Temple and Schur bounds for Cu₄Cr₂ as a square bipyramid

Sites 1, 2, 3, 4 are Cu²⁺ (s = 1/2); sites 5, 6 are Cr³⁺ (s = 3/2). H = Σ J Sᵢ·Sⱼ over 12 bonds (model values, cm⁻¹):
J = 40 on 1–2, 1–4, 2–3, 3–4
J = 20 on 1–6, 2–5, 3–5, 3–6, 4–5, 4–6
J = 16 on 1–5
J = 15 on 2–6
Bound E(S), the lowest energy of total spin S, and find the ground state's spin.

Bounds are rounded outwards (lower ones down, upper ones up), and the squared elements w and the terms of Schur's sum are rounded up. Errors and differences come from the printed numbers.

With S(…) summing spins, H is H₀ = 40 S(1,3)·S(2,4) + 20 S(1,2,3,4)·S(5,6) plus V = −4 S₁·S₅ − 5 S₂·S₆. If S(1,3), S(2,4), S(1,2,3,4) and S(5,6) have spins a, b, c and d, H₀ has Kambe's levels ε = −20 a(a+1) − 20 b(b+1) + 10 c(c+1) − 10 d(d+1) + 10 S(S+1). Piece by piece,
  −4 S₁·S₅ ≥ −4×(1/2)×(3/2) = −3
  −5 S₂·S₆ ≥ −5×(1/2)×(3/2) = −3.75
So V ≥ −3 − 3.75 = −6.75.

By Weyl, a sector's nth level is at least its nth ε − 6.75; ρ is this bound for n = 2. Its first Kambe state has ⟨H⟩ = η ≥ E, where each bond of V adds J × projection factors × the dot product of the groups it joins. V's squared elements w to other states follow from 6j symbols, and only nonzero ones are listed. Temple gives E ≥ η − Σw/(ρ − η) if η < ρ. The Schur complement gives E ≥ L if L < ρ and Σ w/(ε − 6.75 − L) ≤ η − L.

S = 2, 15 multiplets: (a, b, c, d) = (1, 1, 1, 3) at ε = −120, (1, 1, 0, 2) at −80, (0, 1, 1, 3) at −80, (1, 0, 1, 3) at −80, …
  η = −120 − 4×(1/4)×(1/2)×(−4) − 5×(1/4)×(1/2)×(−4) = −115.5, and ρ = −86.75.
  To (1, 1, 0, 2) at −80: w = (−4 − 5)²×7/40 = 14.175
  To (0, 1, 1, 3) at −80: w = 4²×1/2 = 8
  To (1, 0, 1, 3) at −80: w = 5²×1/2 = 12.5
  To (1, 1, 2, 3) at −80: w = (−4 + 5)²×1/8 = 0.125
  To (1, 1, 1, 2) at −60: w = (−4 + 5)²×7/160 = 0.04375
  To (0, 1, 1, 2) at −20: w = 4²×7/80 = 1.4
  To (1, 0, 1, 2) at −20: w = 5²×7/80 = 2.1875
  To (1, 1, 2, 2) at −20: w = (−4 − 5)²×1/160 = 0.50625
  Temple: E ≥ −115.5 − 38.9375/28.75 ≥ −116.855.
  Schur: L = −116.709 works, as 14.175/29.959 + 8/29.959 + 12.5/29.959 + 0.125/29.959 + 0.04375/49.959 + 1.4/89.959 + 2.1875/89.959 + 0.50625/89.959 ≤ 0.47315 + 0.26704 + 0.41724 + 0.00418 + 0.00088 + 0.01557 + 0.02432 + 0.00563 = 1.20801 ≤ 1.209.

S = 1, 14 multiplets: (a, b, c, d) = (1, 1, 2, 3) at ε = −120, (1, 1, 1, 2) at −100, (1, 1, 0, 1) at −80, (0, 1, 1, 2) at −60, …
  η = −120 − 4×(1/4)×(1/2)×(−8) − 5×(1/4)×(1/2)×(−8) = −111, and ρ = −106.75.
  To (1, 1, 1, 2) at −100: w = (−4 − 5)²×21/160 < 10.6313
  To (0, 1, 1, 2) at −60: w = 4²×21/80 = 4.2
  To (1, 0, 1, 2) at −60: w = 5²×21/80 = 6.5625
  To (1, 1, 2, 2) at −60: w = (−4 + 5)²×7/160 = 0.04375
  Temple: E ≥ −111 − 21.43755/4.25 ≥ −116.045.
  Schur: L = −112.949 works, as 10.6313/6.199 + 4.2/46.199 + 6.5625/46.199 + 0.04375/46.199 ≤ 1.715003 + 0.090912 + 0.142049 + 0.000947 = 1.948911 ≤ 1.949.

Diagonalization certifies −116.42077 ≤ E(2) ≤ −116.42076. Errors from that upper end, relative to η − E ≈ −115.5 + 116.42076 = 0.92076, with Schur and Ritz keeping the lowest Kambe states exactly:
  Weyl: ≥ −126.75 (1122%)
  Temple: ≥ −116.855 (47%)
  1 state: ≥ −116.709 (31%), ≤ −115.5 (100%)
  5 states: ≥ −116.4251 (0.47%), ≤ −116.355 (7.1%)
  10 states: ≥ −116.42094 (0.020%), ≤ −116.4187 (0.22%)
  14 states: ≥ −116.42077 (<0.01%), ≤ −116.42076 (<0.01%)
Second-order perturbation theory, −115.5 − 14.175/40 − 8/40 − 12.5/40 − 0.125/40 − 0.04375/60 − 1.4/100 − 2.1875/100 − 0.50625/100 ≈ −116.4117, is too high by 0.98% of η − E.

For other spins Weyl gives E(0) ≥ −86.75 from (1, 1, 0, 0), E(3) ≥ −86.75 from (1, 1, 0, 3), E(4) ≥ 13.25 from (1, 1, 1, 3), and no less for the rest. So S = 2 is lowest, by between −112.949 + 116.42076 = 3.47176 and −111 + 116.42077 = 5.42077 cm⁻¹.